A relativistic kinetic energy with a cubic potential on the line

(a) A particle on the line has H = √(p² + M²) + V with M = 1 and V = |x|³ + 2x² + 4|x| (ħ = c = 1). Enclose its lowest energy E₀.
(b) As in (a), with V = |x|³ + 4x² + 4|x|.
(c) As in (a), with V = |x|³ + 9x² + 4|x|.

Bounds are rounded outwards (lower ones down, upper ones up). Gaps and percentages come from the rounded numbers as printed.

(a) As e^(−t|p|) preserves positivity, Barta's |p| ≥ (|p|φ)/φ holds for φ > 0. On the Poisson kernel b(b² + x²)^(−1), |p| acts as −∂/∂b. Take x > 0, since all terms are even. By Cauchy–Schwarz, √(p² + M²) ≥ k|p| + M√(1 − k²) for 0 ≤ k ≤ 1.

φ = (4/25 + x²)^(−1) gives |p| ≥ (2/5 − 5x²/2)/(4/25 + x²). With k = 4/5 and U = V + (4/5)((2/5 − 5x²/2)/(4/25 + x²)),
  (25x² + 4)(U − 48/25) = 25x⁵ + 50x⁴ + 104x³ − 90x² + 16x + 8/25 = (x − 7/20)²(25x³ + 135x²/2 + 49920x/343 + 128/49) + 14533x³/5488 + 7813x²/7840 ≥ 0
so E₀ ≥ 48/25 + 3/5 = 63/25 = 2.52.

Upper bound. The state ψ = e^(−a²x²/2) has ⟨H⟩ ≤ √(a²/2 + 1) + 1/(√π·a³) + 1/a² + 4/(√π·a), by concavity of the root. That is least near a = 2.37, and a = 5/2 gives E₀ ≤ √66/4 + 8/(125√π) + 4/25 + 8/(5√π) < 3.13.

So 2.52 ≤ E₀ ≤ 3.13, a gap of 32% of the height above M + min V (1.91). Numerically (uncertified) E₀ ≈ 2.911. On the same scale the lower bound misses it by 20%, and the upper by 11%.

(b) φ = (9/64 + x²)^(−1) gives |p| ≥ (3/8 − 8x²/3)/(9/64 + x²). With k = 4/5 and U = V + (4/5)((3/8 − 8x²/3)/(9/64 + x²)),
  (64x² + 9)(U − 61/30) = 64x⁵ + 256x⁴ + 265x³ − 692x²/3 + 36x + 9/10 = (x − 3/10)²(64x³ + 1472x²/5 + 10897x/25 + 2899/750) + (1/2)(x − 91/100)² + 13807/100000 ≥ 0
so E₀ ≥ 61/30 + 3/5 = 79/30 > 2.63.

Upper bound. The state ψ = e^(−a²x²/2) has ⟨H⟩ ≤ √(a²/2 + 1) + 1/(√π·a³) + 2/a² + 4/(√π·a), by concavity of the root. That is least near a = 2.56, and a = 5/2 gives E₀ ≤ √66/4 + 8/(125√π) + 8/25 + 8/(5√π) < 3.29.

So 2.63 ≤ E₀ ≤ 3.29, a gap of 32% of the height above M + min V (2.05). Numerically (uncertified) E₀ ≈ 3.047. On the same scale the lower bound misses it by 20%, and the upper by 12%.

(c) φ = (49/400 + x²)^(−1) gives |p| ≥ (7/20 − 20x²/7)/(49/400 + x²). With k = 4/5 and U = V + (4/5)((7/20 − 20x²/7)/(49/400 + x²)),
  (400x² + 49)(U − 9/4) = 400x⁵ + 3600x⁴ + 1649x³ − 9613x²/7 + 196x + 7/4 = (x − 1/4)²(400x³ + 3800x² + 3360x + 28) + 164x³ + 577x²/14 ≥ 0
so E₀ ≥ 9/4 + 3/5 = 57/20 = 2.85.

Upper bound. The state ψ = e^(−a²x²/2) has ⟨H⟩ ≤ √(a²/2 + 1) + 1/(√π·a³) + 9/(2a²) + 4/(√π·a), by concavity of the root. That is least near a = 2.94, and a = 3 gives E₀ ≤ √22/2 + 1/(27√π) + 1/2 + 4/(3√π) < 3.62.

So 2.85 ≤ E₀ ≤ 3.62, a gap of 33% of the height above M + min V (2.32). Numerically (uncertified) E₀ ≈ 3.320. On the same scale the lower bound misses it by 20%, and the upper by 13%.